H₆⁵⁺ as a triangle with its edges' midpoints: a lower bound from the local energy, built term by term

An electron moves around these fixed nuclei, with positions (x, y, z) in bohr:
  1: charge 1 at (0.924, 0, 0)
  2: charge 1 at (−0.462, 0.8, 0)
  3: charge 1 at (−0.462, −0.8, 0)
  4: charge 1 at (0.231, 0.4, 0)
  5: charge 1 at (−0.462, 0, 0)
  6: charge 1 at (0.231, −0.4, 0)
E is the ground-state energy. In atomic units, without the constant repulsion between the nuclei, H = −∇²/2 + V, where V is the sum over the nuclei of −(charge)/(distance from the nucleus). Write Δ for ∇².
A variational calculation with many Gaussians gives E ≈ −5.9420 (computed). The task is to prove a lower bound without a basis set.

Terms that are alike share a coefficient, and are written as sums:
  Σ is over all the nuclei
  Σ_A is over nuclei 1, 2 and 3
  Σ_B is over nuclei 4, 5 and 6
  Σ_K is over the pairs (1, 4), (1, 6), (2, 4), (2, 5), (3, 5) and (3, 6), 0.80 apart
  Σ_L is over the pairs (4, 5), (4, 6) and (5, 6), 0.80 apart
  Σ_T is over the triples (1, 4, 6), (2, 4, 5) and (3, 5, 6)
  Σ_U is over the triple (4, 5, 6)
Inside a sum, a, b and d are the electron's distances from the first, second and third nucleus. So |∇a| = 1 and Δa = 2/a, and c = ∇a·∇b is the cosine of the angle between the directions to the two nuclei. Also r² = x² + y² + z².

The local energy of φ = exp(−S) is
  W = Hφ/φ = V + ΔS/2 − |∇S|²/2.
For any state ψ, integration by parts gives ⟨ψ|H − W|ψ⟩ = ∫|∇ψ − ψ∇φ/φ|²/2 ≥ 0, so E ≥ inf W (Barta's inequality). Here S must be finite inside the region. It may have cusps, but no kink across a surface, which would add a delta function to W. W is concave in the coefficients of S, so optimizing them is a convex problem with one constraint for each configuration, and only a few constraints are active. Adding a multiple of f to S changes W at the rate Δf/2 − ∇S·∇f. It can raise the best bound by at most its coefficient times the sum of these rates, weighted by the active constraints' Lagrange multipliers. Limits are for ε → 0⁺. Where W diverges, the constraint is that its leading coefficient is not negative, and the rates are those of that coefficient. The rates use the printed coefficients. Multipliers and optimized values are only computed. The multipliers add up to 1, apart from those where W diverges, and negligible ones are left out. “Proved” means that W ≥ the bound was verified for all configurations by interval arithmetic on boxes, with 1/r as a coordinate far away, and with each pole bounded through its coefficient. Proved bounds are rounded down, and the gaps and their percentages come from the bounds and E as printed.

Start with S = α Σ_A(a) + β Σ_B(a), a product of orbitals on all the nuclei. W's poles at the nuclei must not be negative, so α ≥ 1 and β ≥ 1. But far away all the ∇a are parallel, so |∇S|² tends to at least 36, and the best bound is only −18. S needs each cusp only near its own nucleus.

Each new term comes from a scan of simple ones, with additive constants sized from the variational calculation. Every candidate in turn is added, with all the coefficients roughly optimized, and one is picked by how close its bound comes to the computed E, with a penalty for a long formula. The other candidates shown are sampled afterwards, favouring those that gain, but leaving out any that beat it or nearly tie. Pairs of the candidates shown are tried too, though some may be skipped. A pair is kept only if it looks clearly better than those tried that include the term picked and have no tiny coefficient. The search also tries dropping a term that it added earlier, or changing any additive constant in it. These tries are reported only when they are adopted.

Round 1. About 120 candidates are tried for a term γf, including these:
  f = Σ_B(1/(1 + a²)), Δf = Σ_B(8a²/(1 + a²)³ − 6/(1 + a²)²).
  f = Σ_B(1/(0.1 + a²)), Δf = Σ_B(8a²/(0.1 + a²)³ − 6/(0.1 + a²)²).
  f = Σ_K(ln(a + b)), Δf = Σ_K(2/(a(a + b)) + 2/(b(a + b)) − 2(1 + c)/(a + b)²).
  f = ln(0.7 Σ_A(exp(−2a)) + Σ_B(exp(−2a))).
With all the coefficients optimized again:
  f | best γ | bound
  Σ_B(1/(1 + a²)) | no gain (meaning under about 1% of what is left to gain)
  Σ_B(1/(0.1 + a²)) | no gain
  Σ_K(ln(a + b)) | 0.66 | −7.68
  ln(0.7 Σ_A(exp(−2a)) + Σ_B(exp(−2a))) | −0.72 | −6.07
Keep ln(0.7 Σ_A(exp(−2a)) + Σ_B(exp(−2a))), so that S = α Σ_A(a) + β Σ_B(a) + γ ln(0.7 Σ_A(exp(−2a)) + Σ_B(exp(−2a))).
With γ = −0.71, β = 0.24 and α = 0.26, E ≥ −6.072 is proved, which leaves a gap of 0.13 to the computed E.
At the optimum, the active constraints are:
  (1) (−0.74, 0.13, 0), 0.31 from nucleus 5: multiplier 0.65
  (2) (0, 0, 0.37), 0.59 from nuclei 4, 5 and 6: multiplier 0.35

Round 2. About 100 candidates are tried for a term δf, including these:
  f = Σ_A(√(1 + a²)), Δf = Σ_A(3/√(1 + a²) − a²/((1 + a²)√(1 + a²))).
  f = Σ_K(ab/(2 + a + b)), Δf = Σ_K(2a/(b(2 + a + b)) + 2b/(a(2 + a + b)) + 2c/(2 + a + b) − 2a(2 + c)/(2 + a + b)² − 2b(2 + c)/(2 + a + b)² + 4ab(1 + c)/(2 + a + b)³).
  f = Σ_L((a − b)⁴), Δf = Σ_L(8(a − b)³/a − 8(a − b)³/b + 24(1 − c)(a − b)²).
  f = Σ_L(ln(a + b)), Δf = Σ_L(2/(a(a + b)) + 2/(b(a + b)) − 2(1 + c)/(a + b)²).
  f = Σ_K(ab/(0.2 + a + b)), Δf = Σ_K(2a/(b(0.2 + a + b)) + 2b/(a(0.2 + a + b)) + 2c/(0.2 + a + b) − 2a(2 + c)/(0.2 + a + b)² − 2b(2 + c)/(0.2 + a + b)² + 4ab(1 + c)/(0.2 + a + b)³).
  f = 1/(1 + r²), Δf = 8r²/(1 + r²)³ − 6/(1 + r²)².
With all the coefficients optimized again:
  f | rates at (1), (2) | weighted sum | best δ | bound
  Σ_A(√(1 + a²)) | −0.33, 1.4 | 0.28 | 0.27 | −6.005
  Σ_K(ab/(2 + a + b)) | −0.64, 1.4 | 0.074 | 0.22 | −6.060
  Σ_L((a − b)⁴) | −6.1, 0.00000011 | −4.0 | −0.0094 | −6.035
  Σ_L(ln(a + b)) | −3.5, 1.4 | −1.8 | −0.022 | −6.046
  Σ_K(ab/(0.2 + a + b)) | −1.2, 1.2 | −0.36 | −0.085 | −6.040
  1/(1 + r²) | 0.74, −1.1 | 0.096 | 0.061 | −6.065
Keep Σ_A(√(1 + a²)), so that S = α Σ_A(a) + β Σ_B(a) + γ ln(0.7 Σ_A(exp(−2a)) + Σ_B(exp(−2a))) + δ Σ_A(√(1 + a²)).
With δ = 0.27, γ = −0.74, β = 0.165 and α = 0.164, E ≥ −6.007 is proved, which leaves a gap of 0.065.
At the optimum, the active constraints are:
  (1) (−0.71, 0.26, 0), 0.36 from nucleus 5: multiplier 0.64
  (2) (0, 0, 0), 0.46 from nuclei 4, 5 and 6: multiplier 0.23
  (3) (−1.7, 0, 0), 1.2 from nucleus 5: multiplier 0.11
  (4) (−0.52, 0.91, 0), 0.12 from nucleus 2: multiplier 0.02

Round 3. About 80 candidates are tried for a term ηf, including these:
  f = z²/(1 + r²)², Δf = 2/(1 + r²)² − 28z²/(1 + r²)³ + 24r²z²/(1 + r²)⁴.
  f = Σ_L((a − b)⁴).
  f = Σ_L((a − b)²), Δf = Σ_L(12 − 4a/b − 4b/a − 4c).
  f = Σ_B(1/(1 + a²)).
  f = z²/(1 + r²), Δf = 2/(1 + r²) − 14z²/(1 + r²)² + 8r²z²/(1 + r²)³.
  f = Σ_L(ln(a² + b²)), Δf = Σ_L(12/(a² + b²) − 4a²/(a² + b²)² − 4b²/(a² + b²)² − 8abc/(a² + b²)²).
  f = ln(2 Σ_A(exp(−2a)) + Σ_B(exp(−2a))).
With all the coefficients optimized again:
  f | rates at (1), (2), (3), (4) | weighted sum | best η | bound
  z²/(1 + r²)² | 0.40, 1, 0.066, 0.23 | 0.50 | 0.022 | −5.995
  Σ_L((a − b)⁴) | −3.4, 0.00000029, −0.49, −0.37 | −2.2 | −0.0061 | −5.998
  Σ_L((a − b)²) | −4.0, 9.0, −0.46, −0.55 | −0.55 | no gain
  Σ_B(1/(1 + a²)) | 0.48, −4.7, 2.0, 2.8 | −0.50 | −0.047 | −5.988
  z²/(1 + r²) | 0.64, 1, 0.26, 0.48 | 0.68 | 0.024 | −5.989
  Σ_L(ln(a² + b²)) | −6.3, 35, −8.7, −11 | 2.8 | 0.0043 | −6.000
  ln(2 Σ_A(exp(−2a)) + Σ_B(exp(−2a))) | 0.18, −1.4, 4.3, −7.1 | 0.12 | 0.018 | −6.003
Keep Σ_B(1/(1 + a²)), so that S = α Σ_A(a) + β Σ_B(a) + γ ln(0.7 Σ_A(exp(−2a)) + Σ_B(exp(−2a))) + δ Σ_A(√(1 + a²)) + η Σ_B(1/(1 + a²)).
With η = −0.047, δ = 0.3, γ = −0.757, β = 0.126 and α = 0.148, E ≥ −5.99 is proved, which leaves a gap of 0.048.
At the optimum, the active constraints are:
  (1) (−0.68, 0.31, 0), 0.38 from nucleus 5: multiplier 0.35
  (2) (−0.2, 0.3, 0), 0.40 from nucleus 5: multiplier 0.29
  (3) (−1.1, 0, 0), 0.64 from nucleus 5: multiplier 0.21
  (4) (0, 0, 0.8), 0.92 from nuclei 4, 5 and 6: multiplier 0.13
  (5) (−0.51, 0, 0), 0.048 from nucleus 5: multiplier 0.02

Round 4. About 80 candidates are tried for a term ζf, including these:
  f = Σ_L((a − b)⁴).
  f = Σ_T(ln(a² + b² + d²)).
  f = Σ_T(abd/(a + b + d)³).
  f = Σ_T(ln(a + b + d)).
  f = Σ_L(ln(a + b)).
  f = Σ_K(1/(a² + b²)), Δf = Σ_K(−12/(a² + b²)² + 8a²/(a² + b²)³ + 8b²/(a² + b²)³ + 16abc/(a² + b²)³).
With all the coefficients optimized again:
  f | rates at (1), (2), (3), (4), (5) | weighted sum | best ζ | bound
  Σ_L((a − b)⁴) | −2.5, 1.8, −1.9, 0.000000018, −76 | −2.3 | −0.0055 | −5.978
  Σ_T(ln(a² + b² + d²)) | −2.4, 15, −8.3, −6.7, 1.3 | 0.92 | 0.0014 | −5.987
  Σ_T(abd/(a + b + d)³) | −0.078, −0.22, −0.056, −0.047, 4.2 | −0.025 | −0.089 | −5.988
  Σ_T(ln(a + b + d)) | −1.3, 6.0, −4.5, −3.8, 19 | 0.23 | 0.0096 | −5.987
  Σ_L(ln(a + b)) | −2.87, 7.12, −5.29, −4.55, 34.8 | 0.054 | no gain
  Σ_K(1/(a² + b²)) | −6.8, −29, 10, 9.2, −1.3 | −7.5 | −0.00056 | −5.984
Keep Σ_L((a − b)⁴), so that S = α Σ_A(a) + β Σ_B(a) + γ ln(0.7 Σ_A(exp(−2a)) + Σ_B(exp(−2a))) + δ Σ_A(√(1 + a²)) + η Σ_B(1/(1 + a²)) + ζ Σ_L((a − b)⁴).
With ζ = −0.005, η = −0.05, δ = 0.27, γ = −0.735, β = 0.131 and α = 0.177, E ≥ −5.98 is proved, which leaves a gap of 0.038.
At the optimum, the active constraints are:
  (1) (0.3, 0, 0), 0.41 from nuclei 4 and 6: multiplier 0.384
  (2) (0, 0, 0.75), 0.88 from nuclei 4, 5 and 6: multiplier 0.35
  (3) (−0.57, 0.99, 0), 0.22 from nucleus 2: multiplier 0.2
  (4) (−1, 0.2, 0), 0.57 from nucleus 5: multiplier 0.06
  (5) (0.25, 0.43, 0), 0.036 from nucleus 4: multiplier 0.006

Round 5. About 70 candidates are tried for a term κf, including these:
  f = Σ_K((a − b)⁴), Δf = Σ_K(8(a − b)³/a − 8(a − b)³/b + 24(1 − c)(a − b)²).
  f = Σ_T(1/(a + b + d)).
  f = Σ_K((a − b)³), Δf = Σ_K(−6a²/b + 30a + 6b²/a − 30b − 12ac + 12bc).
  f = Σ_U(ln(a² + b² + d²)).
  f = Σ_L(1/(a² + b²)), Δf = Σ_L(−12/(a² + b²)² + 8a²/(a² + b²)³ + 8b²/(a² + b²)³ + 16abc/(a² + b²)³).
  f = z²/√(1 + r²), Δf = −7z²/((1 + r²)√(1 + r²)) + 3r²z²/((1 + r²)²√(1 + r²)) + 2/√(1 + r²).
With all the coefficients optimized again:
  f | rates at (1), (2), (3), (4), (5) | weighted sum | best κ | bound
  Σ_K((a − b)⁴) | −1.1, 1.9, −13, 1.2, −76 | −2.7 | −0.0077 | −5.967
  Σ_T(1/(a + b + d)) | −3.5, 1.6, 1.8, 1.7, −16 | −0.42 | −0.017 | −5.974
  Σ_K((a − b)³) | −0.013, 3.3, 10, 1.5, −80 | 2.8 | 0.0019 | −5.974
  Σ_U(ln(a² + b² + d²)) | 6.6, −2.4, −3.4, −3.0, −0.20 | 0.83 | 0.0041 | −5.975
  Σ_L(1/(a² + b²)) | −52, 9.0, 5.2, 6.0, 9.0 | −15 | −0.00046 | −5.973
  z²/√(1 + r²) | 0.96, −2.3, 0.66, 0.70, 0.90 | −0.26 | −0.0080 | −5.976
Keep Σ_K((a − b)⁴), so that S = α Σ_A(a) + β Σ_B(a) + γ ln(0.7 Σ_A(exp(−2a)) + Σ_B(exp(−2a))) + δ Σ_A(√(1 + a²)) + η Σ_B(1/(1 + a²)) + ζ Σ_L((a − b)⁴) + κ Σ_K((a − b)⁴).
With κ = −0.008, ζ = −0.009, η = −0.057, δ = 0.3, γ = −0.716, β = 0.134 and α = 0.158, E ≥ −5.969 is proved, which leaves a gap of 0.027.
At the optimum, the active constraints are:
  (1) (0, 0, 0.7), 0.84 from nuclei 4, 5 and 6: multiplier 0.36
  (2) (0.09, 0.15, 0), 0.29 from nucleus 4: multiplier 0.29
  (3) (−0.93, 0, 0.08), 0.47 from nucleus 5: multiplier 0.26
  (4) (−0.52, 0.9, 0), 0.12 from nucleus 2: multiplier 0.09

Round 6. About 70 candidates are tried for a term νf, including these:
  f = ln(0.1 + r²), Δf = 6/(0.1 + r²) − 4r²/(0.1 + r²)².
  f = √(0.1 + r²), Δf = 3/√(0.1 + r²) − r²/((0.1 + r²)√(0.1 + r²)).
  f = Σ_L(1/(0.5 + ab)), Δf = Σ_L(−2a/(b(0.5 + ab)²) − 2b/(a(0.5 + ab)²) − 2c/(0.5 + ab)² + 2a²/(0.5 + ab)³ + 2b²/(0.5 + ab)³ + 4abc/(0.5 + ab)³).
  f = Σ_U(1/(a + b + d)).
With all the coefficients optimized again:
  f | rates at (1), (2), (3), (4) | weighted sum | best ν | bound
  ln(0.1 + r²) | −3.0, 19, −3.5, −3.9 | 3.2 | 0.0022 | −5.9639
  √(0.1 + r²) | −0.61, 3.8, −1.3, −1.7 | 0.39 | 0.016 | −5.9641
  Σ_L(1/(0.5 + ab)) | 4.9, −8.7, 6.3, 5.7 | 1.4 | 0.012 | −5.9603
  Σ_U(1/(a + b + d)) | 0.71, −3.4, 0.73, 0.66 | −0.48 | −0.012 | −5.9635
Keep Σ_L(1/(0.5 + ab)), so that S = α Σ_A(a) + β Σ_B(a) + γ ln(0.7 Σ_A(exp(−2a)) + Σ_B(exp(−2a))) + δ Σ_A(√(1 + a²)) + η Σ_B(1/(1 + a²)) + ζ Σ_L((a − b)⁴) + κ Σ_K((a − b)⁴) + ν Σ_L(1/(0.5 + ab)).
With ν = 0.01, κ = −0.009, ζ = −0.01, η = −0.057, δ = 0.29, γ = −0.73, β = 0.1564 and α = 0.139, E ≥ −5.9611 is proved, which leaves a gap of 0.019.
At the optimum, the active constraints are:
  (1) (−0.56, 0.36, 0), 0.37 from nucleus 5: multiplier 0.365
  (2) (−1.15, 0, 0.29), 0.75 from nucleus 5: multiplier 0.23
  (3) (−0.31, 0, 0.22), 0.27 from nucleus 5: multiplier 0.19
  (4) (0, 0, 0.77), 0.90 from nuclei 4, 5 and 6: multiplier 0.12
  (5) (−0.46, 0, 0.19), 0.19 from nucleus 5: multiplier 0.09
  (6) (−0.57, 0, 0), 0.11 from nucleus 5: multiplier 0.005

Round 7. About 60 candidates are tried for a term τf, including these:
  f = Σ_K(1/(a + b)), Δf = Σ_K(−2/(a(a + b)²) − 2/(b(a + b)²) + 4(1 + c)/(a + b)³).
  f = (x³ − 3xy²)/(1 + r²)³, Δf = −54x³/(1 + r²)⁴ + 162xy²/(1 + r²)⁴ + 48r²x³/(1 + r²)⁵ − 144r²xy²/(1 + r²)⁵.
  f = 1/Σ(1/(0.3 + a)), for which, with m for the sum, ∇m = Σ((−1/(0.3 + a)²)∇a), Δm = Σ(2/(0.3 + a)³ − 2/(a(0.3 + a)²)) and Δf = 2|∇m|²/m³ − Δm/m².
  f = Σ_L(ab/(2 + a + b)), Δf = Σ_L(2a/(b(2 + a + b)) + 2b/(a(2 + a + b)) + 2c/(2 + a + b) − 2a(2 + c)/(2 + a + b)² − 2b(2 + c)/(2 + a + b)² + 4ab(1 + c)/(2 + a + b)³).
  f = Σ_L(ln(a + b)).
  f = √(0.1 + r²).
  f = Σ_U(abd/(a + b + d)²).
With all the coefficients optimized again:
  f | rates at (1), (2), (3), (4), (5), (6) | weighted sum | best τ | bound
  Σ_K(1/(a + b)) | −4.2, 4.5, −1.8, 4.3, −3.2, −11 | −0.67 | −0.0021 | −5.9592
  (x³ − 3xy²)/(1 + r²)³ | −0.21, 0.45, 0.46, 0, 1.1, 1.7 | 0.22 | 0.032 | −5.9556
  1/Σ(1/(0.3 + a)) | 0.044, −0.28, 0.14, −0.19, 0.28, 0.83 | −0.015 | −0.10 | −5.9593
  Σ_L(ab/(2 + a + b)) | 0.56, −1.9, 1.3, −0.93, 1.9, 4.0 | 0.094 | 0.018 | −5.9588
  Σ_L(ln(a + b)) | −1.0, −5.2, 6.1, −4.4, 5.0, 7.6 | −0.44 | −0.0055 | −5.9592
  √(0.1 + r²) | −0.027, −1.7, 1.6, −0.86, 0.70, −0.13 | −0.14 | −0.012 | −5.9591
  Σ_U(abd/(a + b + d)²) | 0.058, −0.21, 0.15, −0.15, 0.44, 1.2 | 0.029 | 0.059 | −5.9589
Keep (x³ − 3xy²)/(1 + r²)³, so that S = α Σ_A(a) + β Σ_B(a) + γ ln(0.7 Σ_A(exp(−2a)) + Σ_B(exp(−2a))) + δ Σ_A(√(1 + a²)) + η Σ_B(1/(1 + a²)) + ζ Σ_L((a − b)⁴) + κ Σ_K((a − b)⁴) + ν Σ_L(1/(0.5 + ab)) + τ(x³ − 3xy²)/(1 + r²)³.
With τ = 0.03, ν = 0.01, κ = −0.012, ζ = −0.01, η = −0.052, δ = 0.27, γ = −0.711, β = 0.1673 and α = 0.1589, E ≥ −5.9561 is proved, which leaves a gap of 0.014.

In all, S = 0.1589 Σ_A(a) + 0.1673 Σ_B(a) − 0.711 ln(0.7 Σ_A(exp(−2a)) + Σ_B(exp(−2a))) + 0.27 Σ_A(√(1 + a²)) − 0.052 Σ_B(1/(1 + a²)) − 0.01 Σ_L((a − b)⁴) − 0.012 Σ_K((a − b)⁴) + 0.01 Σ_L(1/(0.5 + ab)) + 0.03(x³ − 3xy²)/(1 + r²)³
gives E ≥ −5.9561. The gap is 0.24% of the binding energy, −E.